Raising a lower bound with T1 and T2 operators, a few at a time: the out-of-plane π electrons of the molecule C=C=BC#N with its C4–N bond stretched to 1.65 Å

The molecule C₃H₂BN (SMILES C=C=BC#N, with its heavy atoms numbered from the left), with its C4–N bond stretched from 1.15 to 1.65 Å. Bond lengths in Å: C1–C2 1.31; B–C4 1.47. We keep 4 electrons in 5 localized RHF/6-31G orbitals, and freeze the other 28. Filled in the mean field: 1 = π(C1–C2), 2 = π(B–C4–N). Empty: 3 = π*(C4–N), 4 = π*(C1–C2), 5 = π*(B–C4).

Let a_p and b_p remove an up and a down electron from orbital p, and E_pq = a_p†a_q + b_p†b_q. Then H = Σ h_pq E_pq + ½ Σ (pq|rs) (E_pq E_rs − δ_qr E_ps) is defined by these rounded integrals, with h_pq = h_qp and (pq|rs) = (qp|rs) = (rs|pq). Any others are set to zero. That can drop small repulsion integrals, apart from their mean field, which we add to h. With that and the rounding, this H is only a model of the active space. Energies are in millihartree.
h11 = −1190, h22 = −1134, h33 = −776, h44 = −861, h55 = −837, h12 = −30, h13 = 3, h14 = 72, h15 = −2, h23 = −102, h24 = 2, h25 = 3, h34 = −7, h35 = −37, h45 = 95
(11|11) = 439, (11|22) = 160, (11|33) = 118, (11|44) = 461, (11|55) = 267, (22|22) = 432, (22|33) = 369, (22|44) = 154, (22|55) = 324, (33|33) = 614, (33|44) = 114, (33|55) = 217, (44|44) = 511, (44|55) = 257, (55|55) = 451
(12|12) = 3, (13|13) = 2, (14|14) = 137, (15|15) = 28, (23|23) = 98, (24|24) = 4, (25|25) = 58, (35|35) = 11, (45|45) = 12
(11|12) = −5, (11|13) = −14, (11|14) = −19, (11|15) = −49, (11|23) = 23, (11|24) = −19, (11|25) = 35, (11|34) = −5, (11|35) = 5, (11|45) = 18, (22|12) = 7, (22|13) = 8, (22|14) = −26, (22|15) = 29, (22|23) = 56, (22|24) = 23, (22|25) = −65, (22|34) = 11, (22|35) = −34, (33|12) = −4, (33|13) = 19, (33|14) = −15, (33|15) = 17, (33|23) = −110, (33|24) = 17, (33|25) = −64, (33|34) = 4, (33|45) = −2, (44|12) = −8, (44|13) = −16, (44|14) = 5, (44|15) = −58, (44|23) = 22, (44|24) = −24, (44|25) = 33, (44|34) = −8, (44|35) = 5, (44|45) = 16, (55|12) = 21, (55|13) = 2, (55|14) = −62, (55|15) = 44, (55|23) = 65, (55|24) = 9, (55|25) = 41, (55|34) = 7, (55|35) = −7, (55|45) = 14
(12|14) = −13, (12|15) = 7, (12|23) = 5, (12|24) = 2, (12|25) = 6, (12|45) = 2, (13|14) = −4, (13|15) = 4, (13|23) = −5, (13|24) = 2, (13|25) = −2, (14|15) = −5, (14|23) = −5, (14|24) = −8, (14|25) = −9, (14|34) = −8, (14|45) = −33, (15|23) = 6, (15|24) = 6, (15|25) = 8, (15|34) = 2, (15|45) = −5, (23|24) = 5, (23|25) = −11, (23|34) = 5, (23|35) = −24, (24|25) = −7, (24|34) = 2, (24|35) = −3, (25|34) = −2, (25|35) = 19, (25|45) = 5, (34|35) = −2, (35|45) = 2

E₀ is the lowest energy of this finite-basis H for 4 electrons with total spin 0. ⟨H⟩ is linear in the moments γ_pq = ⟨E_pq⟩ and Γ(pq|rs) = ⟨E_pq E_rs⟩ − δ_qr γ_ps, the spin-free one- and two-electron reduced density matrices (RDMs). As H is real, we can take the state to be real, with γ_pq = γ_qp and Γ(pq|rs) = Γ(rs|pq) = Γ(qp|sr). Minimizing ⟨H⟩ over all values of the moments that meet a chosen set of necessary conditions is a semidefinite program, and gives a lower bound (the variational 2-RDM method, or bootstrap).

Our operators are the excitations E_pq, the triplet excitations M_pq = √6 b_p†a_q, the singlet pairs S_pq = b_q a_p + b_p a_q, the triplet pairs T_pq = √6 a_q a_p, the hole pairs S† and T†, and c_p = √2 a_p and c†. The square roots only clear fractions. Averaging a state over all directions of its spin leaves γ and Γ unchanged, so we always do so, for trial states too. Then γ and Γ determine the averages of our operators' products, through ⟨a_p†a_q⟩ = γ_pq/2, ⟨a_p†b_r†b_s a_q⟩ = [2Γ(pq|rs) + Γ(ps|rq)]/6 and ⟨a_p†a_r†a_s a_q⟩ = [Γ(pq|rs) − Γ(ps|rq)]/6, and the same with a and b exchanged.

The N-representability conditions that we impose are:
- Sum rules, two for the number of electrons and one for the total spin: Σ γ_pp = 4, Σ_r Γ(pq|rr) = 3γ_pq and Σ_r Γ(pr|rq) = 0.
- The square O†O has ⟨O†O⟩ ≥ 0 for every real combination O of the operators in a chosen basis, so that their moment matrix ⟨A†B⟩ is positive semidefinite. It has a block for each type of operator, and the constant 1 counts as type E. Complete blocks give the P (S, T), Q (S†, T†) and G (E, M) conditions.

For a cubic operator O, the three-body terms cancel in the anticommutator {O†, O} = O†O + OO†, which we take as its square. So ⟨{O†, O}⟩ ≥ 0 is one more condition on the same moments (Erdahl). Cubic operators in the basis get blocks of their own, with entries ⟨{A†, B}⟩. The blocks Ec and Ma hold the products E_pq c_r (spin 1/2) and M_pq a_r (spin 3/2), and if complete they give the T2 condition. Sc and Ta hold S_pq c_r (spin 1/2) and T_pq a_r (spin 3/2), and give T1. Not all are independent, as S_pq c_r + S_qr c_p + S_rp c_q = 0.

This H is small enough to diagonalize, so we do that first. To make a trial state, we take the main kets of the exact lowest state, and optimize and round their amplitudes. This trial state, which we don't normalize, gives an upper bound. In its kets, pq creates the singlet pair a_p†b_q† + a_q†b_p†, and pp creates a_p†b_p†.
ψ = 1000|11 22⟩ − 201|22 44⟩ − 168|11 33⟩ − 84|11 23⟩ − 53|11 55⟩ + 42|22 45⟩ + 33|33 44⟩ − 29|22 55⟩ − 16|12 44⟩ + 16|22 34⟩ + 15|23 44⟩ + 14|11 45⟩ − 14|12 33⟩ − 13|15 24⟩ + 12|14 22⟩ − 11|11 25⟩ − 10|22 35⟩ + 10|44 55⟩ − 9|11 34⟩ − 9|13 24⟩ + 8|12 55⟩ − 8|33 45⟩ + 7|11 35⟩ + 7|13 22⟩ − 7|15 23⟩ + 6|33 55⟩ − 5|11 44⟩ + 5|13 25⟩ − 5|23 45⟩ + 5|23 55⟩ − 5|24 33⟩ − 4|15 33⟩ + 3|14 23⟩ + 3|14 25⟩ − 3|14 55⟩ + 3|25 33⟩ + 2|14 33⟩ + 2|15 44⟩ + 2|24 55⟩ + 2|25 44⟩
Its energy is U ≈ −3193.665, and its correlation energy, counted from its first ket, is 51. The orbitals hold 1.91, 1.92, 0.07, 0.08 and 0.01 electrons, each rounded separately. By the gap we mean U minus the lower bound, and by a gain or loss a rise or fall of the lower bound. We also use E₀ to judge our progress and decide when to stop.

We start with every linear and quadratic operator in the basis. The bound is then −3195.464.

At each step we look for single operators or small groups that would rule out the current minimizer, and shortlist them, mainly by cheap estimates that use ψ. We try each candidate by solving again, and keep the one that raises the bound most per operator. Those that we show or work through are picked afterwards: the winner, and a sample that favours large gains and violations. Choices are made before rounding, and ties or very near ties are broken arbitrarily. Gains, losses and computed bounds follow from the rounded gaps, so a very small gain or loss shows as zero. Moments, matrix entries, weights and other diagnostics are each rounded from unrounded values, so they can disagree in the last digits, or show as zero when small. Numbers are computed in floating point unless they are called proved. Proved bounds are rounded outwards, and the windows between them come from the printed numbers, as do percentages. By the minimizer we mean the optimal moments, taken near their analytic centre if they aren't unique.

The dual solution is a certificate: it writes ⟨H⟩ as the bound plus nonnegative terms, such as weighted squares. A term's slack is its value in ψ, so the slacks add up to the gap and show where the bound, or ψ, falls short. In a tight certificate, an operator's square can therefore have a large weight only if the operator nearly annihilates ψ. A certificate's split into squares isn't unique, so squares that we quote in different places can come from different splits.

Step 1. The gap is 1.799. We try 20 candidates, and show 7.
Terms with most slack, taking at most one from each block: the square of E44 + 0.98 E11 − 0.59 E15 − 1.28 + … with weight 84 has 0.49; the square of M25 − 0.76 M35 − 0.52 M23 + 0.45 M14 + … with weight 12 has 0.16.
The off-diagonal moments that lower the minimizer's energy most, relative to ψ, are Γ(25|25) = −0.118 (−0.100 in ψ; coefficient 58 in ⟨H⟩, counting every term with this moment), Γ(15|15) = −0.084 (−0.056 in ψ; coefficient 28 in ⟨H⟩), Γ(22|25) = −0.014 (−0.020 in ψ; coefficient −130 in ⟨H⟩) and Γ(11|15) = 0.010 (0.004 in ψ; coefficient −98 in ⟨H⟩).
Gains from some candidates: M11a2, M11a4, M41a3, M41a5 and M51a5 → 0.062; M11a5, M51a4 and M51a5 → 0.020; M12a4, M34a5, M43a4, M43a5 and M53a4 → 0.066; S11c4, S11c5, S22c4, S22c5 and S44c5 → 0.007; S11c4, S11c5, S22c4 and S44c5 → 0.004; S13c2, S22c3, S25c3, S34c2 and S35c2 → 0.022; S13c2, S22c5 and S25c3 → 0.004.
A larger group can help where its members can't. So when progress is slow, we may also add many of a block's operators at once, and repeatedly drop those that the certificate needs least. Of the groups along the way that are small enough for one step (never over 14) and keep over 15% of the gain that the pruning starts with, we take the one that gains most per operator. Blocks that are hardly violated or lack fewer than four operators are left out. A dash means that the operators added gain too little to be worth pruning, or that pruning left no such group. In block Ec the pruning starts from only 64 of the missing operators.
block | lowest eigenvalue if complete | missing operators | gain from all | group left by pruning | its gain | per operator
Ec | −0.032 | 125 | 1.753 | – | – | –
Ma | −0.031 | 50 | 1.452 | M12a3, M21a2, M21a3, M21a4, M21a5, M31a3, M32a5, M41a3, M51a2, M52a3, M54a5 | 0.321 | 0.029
Sc | −0.038 | 50 | 1.431 | S11c3, S11c4, S11c5, S22c4, S22c5, S33c4, S33c5, S55c4 | 0.353 | 0.044
We keep S11c3, S11c4, S11c5, S22c4, S22c5, S33c4, S33c5 and S55c4.

In tables, O combines the new operators, and perhaps some already in the basis, so that its square has a negative average at the minimizer.

Steps 2 to 4, showing only what we keep:
step | gap | add | O | ⟨{O†, O}⟩ | in ψ | gain
2 | 1.446 | S45c2 | (no short one found with round coefficients and a sizeable violation) | – | – | 0.049
3 | 1.397 | S24c5 | (no short one found with round coefficients and a sizeable violation) | – | – | 0.026
4 | 1.371 | S55c2 | (no short one found with round coefficients and a sizeable violation) | – | – | 0.024

Step 5. The gap is 1.347. We try 61 candidates, and show 4.
Slack in each block or other part of the certificate, leaving out any that rounds to zero: E 0.62, M 0.24, S 0.25, S† 0.02, T 0.11, Sc 0.11.
Off the diagonal, the energy is lowered most by Γ(25|25) = −0.110 (−0.100 in ψ; coefficient 58 in ⟨H⟩), Γ(15|15) = −0.071 (−0.056 in ψ; coefficient 28 in ⟨H⟩), Γ(11|13) = 0.024 (0.010 in ψ; coefficient −28 in ⟨H⟩) and Γ(22|25) = −0.0172 (−0.0201 in ψ; coefficient −130 in ⟨H⟩).
Gains from some candidates: M11a2, M11a4 and M41a3 → 0.003; S12c3 and S13c2 → 0.010; S13c2, S13c4 and S44c2 → 0.038; S13c5 → 0.019.
We again add many operators at once and prune them. In block Ec the pruning starts from only 64 of the missing operators.
block | lowest eigenvalue if complete | missing operators | gain from all | group left by pruning | its gain | per operator
Ec | −0.024 | 125 | 1.301 | – | – | –
Ma | −0.029 | 50 | 1.050 | – | – | –
Sc | −0.030 | 39 | 0.979 | S22c3, S24c1, S25c1, S34c2, S44c5, S45c3, S55c3 | 0.157 | 0.022
We keep S22c3, S24c1, S25c1, S34c2, S44c5, S45c3 and S55c3.
Along the way we also measured S22c3, S24c1, S34c2, S44c5, S45c3 and S55c3 together, which would have gained 0.136. That is more per operator than our choice, but we passed them over for gaining too little in all.

Step 6, showing only what we keep:
step | gap | add | O | ⟨{O†, O}⟩ | in ψ | gain
6 | 1.190 | S25c3 | S22c3 − 0.9 S25c3 + 0.1 S22c4 + 0.07 S55c3 − 0.03 S33c5 | −0.0064 | 0.0073 | 0.295

Step 7. The gap is 0.895. We try 39 candidates, and show 6.
Terms with most slack: the square of E15 − 0.76 E44 − 0.75 E11 + 1.48 + … with weight 76 has 0.19; the square of M44 + 0.65 M22 + 0.43 M45 + 0.37 M33 + … with weight 29 has 0.07.
Off the diagonal, the energy is lowered most by Γ(25|25) = −0.108 (−0.100 in ψ; coefficient 58 in ⟨H⟩), Γ(15|15) = −0.070 (−0.056 in ψ; coefficient 28 in ⟨H⟩) and Γ(11|13) = 0.023 (0.010 in ψ; coefficient −28 in ⟨H⟩).
Gains from some candidates: S12c4, S13c4 and S23c4 → 0.067; S12c4 and S23c4 → 0.051; S14c5 → 0.011; S23c1 → 0.003; S23c4 → 0.027; S35c1 → 0.007.
We again add many operators at once and prune them. In block Ec the pruning starts from only 64 of the missing operators.
block | lowest eigenvalue if complete | missing operators | gain from all | group left by pruning | its gain | per operator
Ec | −0.011 | 125 | 0.849 | E11c2, E11c4, E12c1, E12c3, E13c2, E13c3, E14c1, E14c5, E21c2, E22c1, E31c3, E41c4, E42c1, E54c1 | 0.034 | 0.0024
Ma | −0.017 | 50 | 0.710 | M11a5, M14a5, M21a2, M21a4, M23a5, M31a2, M32a4, M42a5, M51a2, M51a4, M51a5, M52a4, M52a5, M54a5 | 0.113 | 0.0081
Sc | −0.017 | 31 | 0.527 | S11c2, S14c5, S23c1, S44c1, S45c1, S55c1 | 0.177 | 0.030
We keep S11c2, S14c5, S23c1, S44c1, S45c1 and S55c1.

Step 8, showing only what we keep:
step | gap | add | O | ⟨{O†, O}⟩ | in ψ | gain
8 | 0.718 | S12c5 | (no short one found with round coefficients and a sizeable violation) | – | – | 0.037

Step 9. The gap is 0.681. We try 26 candidates, and show 5.
Gains from some candidates: S12c4 → 0.024; S12c4, S13c4 and S24c3 → 0.077; S13c2 → 0.012; S22c1 → 0.028; S44c2 → 0.014.
We again add many operators at once and prune them. In block Ec the pruning starts from only 64 of the missing operators.
block | lowest eigenvalue if complete | missing operators | gain from all | group left by pruning | its gain | per operator
Ec | −0.0083 | 125 | 0.635 | – | – | –
Ma | −0.014 | 50 | 0.534 | M11a2, M12a3, M14a5, M21a4, M41a3, M44a5, M51a2, M51a3, M51a4, M51a5, M52a4, M52a5, M54a5 | 0.080 | 0.0062
Sc | −0.014 | 24 | 0.313 | S14c2, S35c4 | 0.056 | 0.028
We keep S14c2 and S35c4.

Step 10. The gap is 0.625. We try 23 candidates, and show 1.
Terms with most slack: the square of E14 − 0.54 E25 − 0.46 E15 − 0.46 + … with weight 85 has 0.10; the square of S14 + 0.72 S15 − 0.67 S23 + 0.58 S33 + … with weight 30 has 0.06; the square of S11c4 − 0.68 S25c3 + 0.66 S22c5 + 0.63 S45c1 + … with weight 23 has 0.06.
Off the diagonal, the energy is lowered most by Γ(25|25) = −0.106 (−0.100 in ψ; coefficient 58 in ⟨H⟩), Γ(15|15) = −0.065 (−0.056 in ψ; coefficient 28 in ⟨H⟩), Γ(11|13) = 0.019 (0.010 in ψ; coefficient −28 in ⟨H⟩) and Γ(14|22) = 0.0370 (0.0335 in ψ; coefficient −52 in ⟨H⟩).
add | O | ⟨{O†, O}⟩ | in ψ | gain
S22c1 | (no short one found with round coefficients and a sizeable violation) | – | – | 0.040
We keep S22c1, which takes three electrons from π(C1–C2) and π(B–C4–N).

Step 11. The gap is 0.585. We try 20 candidates.
Slack by part: E 0.22, M 0.05, S 0.12, T 0.06, Sc 0.14.
As a check, we then solve for each operator not yet in block Sc, with these gains: S12c3 → 0.013; S12c4 → 0.000; S13c2 → 0.013; S13c4 → 0.028; S13c5 → 0.012; S14c3 → 0.015; S15c2 → 0.000; S15c3 → 0.012; S15c4 → 0.000; S23c4 → 0.026; S23c5 → 0.011; S24c3 → 0.026; S25c4 → 0.000; S33c1 → 0.007; S33c2 → 0.008; S34c1 → 0.020; S34c5 → 0.000; S35c1 → 0.011; S35c2 → 0.011; S44c2 → 0.012; S44c3 → 0.007.
The best of these is also the best of our candidates. We keep S13c4, which takes three electrons from π(C1–C2), π*(C4–N) and π*(C1–C2). Since S13c4 takes an electron from the nearly empty π*(C4–N), and its adjoint puts an electron into the nearly full π(C1–C2), both nearly annihilate ψ, and its square averages to only 0.015 there.

Step 12. The gap is 0.557. We try 22 candidates, and show 2.
add | O | ⟨{O†, O}⟩ | in ψ | gain
S13c2, S24c3 | S25c3 − 0.5 S13c2 − 0.4 S24c3 − 0.28 S22c5 − 0.025 S33c4 − 0.01 S55c3 | −0.00042 | 0.0040 | 0.043
S44c2 | (no short one found with round coefficients and a sizeable violation) | – | – | 0.023
We keep S44c2, which takes three electrons from π(B–C4–N) and π*(C1–C2).

Step 13. The gap is 0.534. We try 21 candidates, and show 1.
add | O | ⟨{O†, O}⟩ | in ψ | gain
S13c2, S23c4 | (no short one found with round coefficients and a sizeable violation) | – | – | 0.041
We keep S13c2 and S23c4. To see why S23c4 and S33c4 go together, note that (S23c4)†|11 23⟩ = −(S33c4)†|11 22⟩. These kets have amplitudes −84 and 1000 in ψ, so they cancel in the adjoint of S23c4 − 0.084 S33c4. Its square averages to 0.017 in ψ, against 0.069 for S23c4 alone. The new certificate has S23c4 in the square of S24c1 − 0.77 S25c3 + 0.68 S14c2 − 0.4 S23c4 + …, with weight 11, and its cross terms with S23c4 supply 14 of the coefficient 16 of Γ(13|22) in ⟨H⟩.

Step 14. The gap is 0.493. We try 15 candidates, and show 1.
add | O | ⟨{O†, O}⟩ | in ψ | gain
S33c1, S33c2, S34c1 | (no short one found with round coefficients and a sizeable violation) | – | – | 0.057
We keep S33c1, S33c2 and S34c1.

Step 15. The gap is 0.436. We try 8 candidates, and show 1.
Off the diagonal, the energy is lowered most by Γ(25|25) = −0.105 (−0.100 in ψ; coefficient 58 in ⟨H⟩), Γ(15|22) = 0.0007 (0.0041 in ψ; coefficient 58 in ⟨H⟩), Γ(15|15) = −0.063 (−0.056 in ψ; coefficient 28 in ⟨H⟩) and Γ(11|24) = 0.006 (0.002 in ψ; coefficient −38 in ⟨H⟩).
add | O | ⟨{O†, O}⟩ | in ψ | gain
S23c5 | (no short one found with round coefficients and a sizeable violation) | – | – | 0.021
We keep S23c5, which takes three electrons from π(B–C4–N), π*(C4–N) and π*(B–C4). Note that (S23c5)†|11 23⟩ = −(S33c5)†|11 22⟩. These kets have amplitudes −84 and 1000 in ψ, so they cancel in the adjoint of S23c5 − 0.084 S33c5. Its square averages to 0.0060 in ψ, against 0.059 for S23c5 alone. The new certificate has S23c5 in the square of S23c5 − 0.81 S14c5 − 0.52 S33c2 − 0.51 S14c2 + …, with weight 17.

Step 16. The gap is 0.415. We try 4 candidates, and show 1.
add | O | ⟨{O†, O}⟩ | in ψ | gain
S35c1 | (no short one found with round coefficients and a sizeable violation) | – | – | 0.020
We keep S35c1, which takes three electrons from π(C1–C2), π*(C4–N) and π*(B–C4).

Step 17. The gap is 0.395. We try 3 candidates, and show 1.
Slack by part: E 0.112, M 0.033, S 0.042, T 0.024, Sc 0.184.
Terms with most slack: the square of E14 − 0.88 E25 − 0.49 E15 − 0.59 + … with weight 60 has 0.07; the square of S24c1 + 0.92 S14c5 + 0.91 S45c1 + 0.73 S33c2 + … with weight 16 has 0.07; the square of S44 − 0.85 S33 − 0.77 S55 − 0.52 S15 + … with weight 34 has 0.020.
add | O | ⟨{O†, O}⟩ | in ψ | gain
S44c3 | (no short one found with round coefficients and a sizeable violation) | – | – | 0.012
We keep S44c3, which takes three electrons from π*(C4–N) and π*(C1–C2).

Step 18. The gap is 0.383. We try 3 candidates, and show 2.
Gains from some candidates: S13c5 → 0.015; S15c3 → 0.015.
We keep S13c5, which takes three electrons from π(C1–C2), π*(C4–N) and π*(B–C4).

At steps 2, 12 and 17 we also tried adding many operators at once and pruning them, but got no better small group. With 40 operators added, the bound is −3194.033 and the gap is 0.368. We stop here, because we find no single operator or small group that rules out the minimizer. Adding many operators at once and pruning them gives no useful small group either.

Gains from completing one block: Ec → 0.326; Ma → 0.252; Sc → 0.000; Ta → 0.000.
Completing every cubic block would leave a gap of 0.041.

The sum-of-squares certificate for the conditions that we chose, rounded to rational numbers and verified in exact arithmetic, proves E₀ ≥ −3194.033. These are some of its main squares:
weight | operator | slack
37 | S11c4 + 0.71 S45c1 + 0.42 S22c5 + 0.27 S11c5 + … | 0.033
28 | S14c2 + 0.28 S25c1 − 0.27 S23c5 + 0.26 S24c1 + … | 0.011
23 | S22c3 − 0.87 S25c3 − 0.34 S25c1 + 0.31 S14c5 + … | 0.029
20 | S13c4 + 0.64 S34c1 − 0.41 S23c4 − 0.37 S23c1 + … | 0.030
18 | S14c5 − 0.77 S23c5 + 0.62 S33c2 + 0.54 S45c1 + … | 0.032
14 | S22c5 + 0.81 S24c1 − 0.42 S11c5 + 0.37 S23c5 + … | 0.028
Since S22c5 takes an electron from the nearly empty π*(B–C4), and its adjoint puts an electron into the nearly full π(B–C4–N), both nearly annihilate ψ, and its square averages to only 0.24 there.

With the trial state, we have proved −3194.033 ≤ E₀ ≤ −3193.664, a window of 0.369, or 0.72% of ψ's correlation energy. Our earlier diagonalization gave E₀ ≈ −3193.699, so the lower bound is off by 0.334 and the upper by 0.035.